Charge transfer with four strictly correlated electrons on 8 sites of a face-centred cubic lattice

A finite lattice model has four electrons, at most one per site. With coordinates in units of 1/√2, the sites are A (0,0,0), B (2,0,0), C (1,1,0), D (1,0,1), E (2,1,1), F (1,2,1), G (0,0,2), H (3,1,2). The softened Coulomb pair energy 300/√(r² + 9) is rounded to w = 95, 90, 87, 83, 80, 75 at squared distances r² = 1, 2, 3, 4, 5, 7. For 0 ≤ x ≤ 0.7 the mean occupations are ρ = A 1 − x, B 0.3 + x, C 0.8 − x, D 0.5, E 0.4, F 0.3 + x, G 0.7 − x, H x. A plan is a mixture of configurations (lists of occupied sites) with these means, and V(x) is the least mean repulsion of any plan.

The pair energies are
   B  C  D  E  F  G  H
A 90 95 95 87 87 90 75
B    95 95 95 87 83 87
C       95 95 95 87 83
D          95 90 95 87
E             95 87 95
F                87 87
G                   80

Lower bounds. For a potential u on the sites, let c be the least of repulsion minus summed u over the 70 configurations. Averaging over a plan gives V(x) ≥ c + Σ u_i ρ_i(x), a line of slope u_B + u_F + u_H − u_A − u_C − u_G. Each u below is optimal at the stated x, and a configuration that attains c is in brackets.
1. At x = 0, u = (37, 30, 43, 47, 31, 27, 27, 0) has c = 540 − 137 = 403 (ABCG) and Σuρ = 143.3 − 50x, so V ≥ 546.3 − 50x.
2. At x = 0.7, u = (3, 23, 24, 23, 36, 20, 0, 12) has c = 529 − 74 = 455 (ABEH) and Σuρ = 61 + 28x, so V ≥ 516 + 28x.
3. Lines 1 and 2 cross at x ≈ 0.39, where u = (16, 23, 29, 31, 28, 20, 8, 0) has c = 544 − 90 = 454 (ABDF) and Σuρ = 84.4 − 10x, so V ≥ 538.4 − 10x.
4. Lines 1 and 3 cross at x ≈ 0.20, where u = (25, 26, 35, 38, 31, 23, 18, 0) has c = 544 − 112 = 432 (ABDF) and Σuρ = 111.7 − 29x, so V ≥ 543.7 − 29x.
5. Lines 2 and 3 cross at x ≈ 0.59, where u = (11, 20, 27, 28, 27, 19, 5, 0) has c = 513 − 50 = 463 (ABFH) and Σuρ = 72.6 − 4x, so V ≥ 535.6 − 4x.
6. Lines 1 and 4 cross at x ≈ 0.12, where u = (31, 28, 41, 43, 31, 27, 23, 0) has c = 544 − 129 = 415 (ABDF) and Σuρ = 130.3 − 40x, so V ≥ 545.3 − 40x.
7. Lines 3 and 4 cross at x ≈ 0.28, where u = (19, 23, 29, 31, 28, 20, 11, 0) has c = 544 − 93 = 451 (ABDF) and Σuρ = 89.5 − 16x, so V ≥ 540.5 − 16x.
8. Lines 3 and 5 cross at x ≈ 0.47, where u = (15, 23, 28, 31, 28, 20, 8, 0) has c = 544 − 89 = 455 (ABDF) and Σuρ = 82.6 − 8x, so V ≥ 537.6 − 8x.
9. Lines 2 and 5 cross at x ≈ 0.61, where u = (3, 20, 24, 23, 32, 19, 0, 8) has c = 513 − 50 = 463 (ABFH) and Σuρ = 58.2 + 20x, so V ≥ 521.2 + 20x.
10. Lines 4 and 6 cross at x ≈ 0.15, where u = (29, 27, 39, 42, 31, 26, 22, 0) has c = 544 − 124 = 420 (ABDF) and Σuρ = 124.9 − 37x, so V ≥ 544.9 − 37x.
11. Lines 4 and 7 cross at x ≈ 0.25, where u = (25, 26, 35, 34, 31, 23, 14, 0) has c = 544 − 108 = 436 (ABDF) and Σuρ = 106.9 − 25x, so V ≥ 542.9 − 25x.

Upper bounds. At both ends, and wherever the highest line changes, a plan attains it:
x = 0: 0.4 ACEG + 0.2 ABDF + 0.2 ACDG + 0.1 ABCG + 0.1 ACDF costs 0.4·541 + 0.2·544 + 0.2·557 + 0.1·540 + 0.1·557 = 546.3.
Lines 1 and 6, x = 1/10 = 0.1: 0.4 ACEG + 0.2 ABDF + 0.1 ABFG + 0.1 ACDF + 0.1 ACDH + 0.1 BCDG costs 0.4·541 + 0.2·544 + 0.1·524 + 0.1·557 + 0.1·530 + 0.1·550 = 541.3.
Lines 6 and 10, x = 0.4/3 = 2/15: 0.4 ACEG + 0.3 ABDF + 2/15 ACDH + 1/15 BCFG + 1/30 ABFG + 1/30 BCDG + 1/30 CDFG costs 0.4·541 + 0.3·544 + (2/15)·530 + (1/15)·534 + (1/30)·524 + (1/30)·550 + (1/30)·549 = 16199/30.
Lines 10 and 4, x = 1.2/8 = 0.15: 0.4 ACEG + 0.3 ABDF + 0.15 ACDH + 0.1 BCFG + 0.05 BDFG costs 0.4·541 + 0.3·544 + 0.15·530 + 0.1·534 + 0.05·537 = 539.35.
Lines 4 and 11, x = 0.8/4 = 0.2: 0.2 ABDF + 0.2 ACDH + 0.2 ACEG + 0.2 BCFG + 0.1 ABEG + 0.1 ADEF costs 0.2·544 + 0.2·530 + 0.2·541 + 0.2·534 + 0.1·532 + 0.1·549 = 537.9.
Lines 11 and 7, x = 2.4/9 = 4/15: 4/15 ACDH + 4/15 BCFG + 1/6 ABEG + 1/6 ADEF + 1/15 ABDF + 1/15 ABEF costs (4/15)·530 + (4/15)·534 + (1/6)·532 + (1/6)·549 + (1/15)·544 + (1/15)·541 = 16087/30.
Lines 7 and 3, x = 2.1/6 = 0.35: 0.25 ADFH + 0.25 BCEG + 0.15 ABDF + 0.15 ABEF + 0.1 ACDH + 0.1 BCFG costs 0.25·521 + 0.25·542 + 0.15·544 + 0.15·541 + 0.1·530 + 0.1·534 = 534.9.
Lines 3 and 8, x = 0.8/2 = 0.4: 0.3 ADFH + 0.3 BCEG + 0.1 ABDF + 0.1 ABEF + 0.1 ABFH + 0.1 BCDF costs 0.3·521 + 0.3·542 + 0.1·544 + 0.1·541 + 0.1·513 + 0.1·557 = 534.4.
Lines 8 and 5, x = 2/4 = 0.5: 0.3 ABFH + 0.2 ADFH + 0.2 BCEG + 0.2 BDEF + 0.1 BCDF costs 0.3·513 + 0.2·521 + 0.2·542 + 0.2·557 + 0.1·557 = 533.6.
Lines 5 and 9, x = 14.4/24 = 0.6: 0.4 ABFH + 0.4 BDEF + 0.1 BCGH + 0.1 CDFH costs 0.4·513 + 0.4·557 + 0.1·515 + 0.1·537 = 533.2.
Lines 9 and 2, x = 5.2/8 = 0.65: 0.35 ABFH + 0.35 BDEF + 0.15 BDFH + 0.1 BCFH + 0.05 CEGH costs 0.35·513 + 0.35·557 + 0.15·533 + 0.1·534 + 0.05·527 = 534.2.
x = 0.7: 0.3 ABFH + 0.3 BDEF + 0.2 BDFH + 0.1 BCFH + 0.1 BEFH costs 0.3·513 + 0.3·557 + 0.2·533 + 0.1·534 + 0.1·546 = 535.6.
Mixing neighbouring plans attains it in between, so V is exact throughout. Its greatest sag below its end-to-end chord is 6.05, and relative to that the largest gap was 126% with 2 lines, 26% with 3, 12% with 4, 7.0% with 5 or 6, 5.0% with 7 or 8 and 3.1% with 9 or 10.

At a kink two potentials are optimal, so their difference stops a combination of counts n from fluctuating:
x | slope | in every optimal plan
0.1 | −50 → −40 | 3n(A) + 2n(DG) + n(BC) = 6, and also n(ABC) = 2
2/15 | −40 → −37 | n(EH) − n(AC) = −1
0.15 | −37 → −29 | 4n(EH) + 3n(B) + n(F) = 4, and also n(BEH) = 1
0.2 | −29 → −25 | n(DG) = 1
4/15 | −25 → −16 | n(H) − n(AC) = −1
0.35 | −16 → −10 | n(AG) = 1
0.4 | −10 → −8 | n(AC) = 1
0.5 | −8 → −4 | 3n(H) + 2n(CEF) − n(A) = 4, and also n(ABDG) = 2
0.6 | −4 → 20 | 13n(H) + 10n(E) + 5n(BF) + 2n(C) − 3n(A) = 20, and also n(EH) = 1
0.65 | 20 → 28 | 4n(EH) + 3n(B) + n(F) = 8, and also n(BEH) = 2
For any bias b between −4 and 20, V(x) − bx is least at x = 0.6.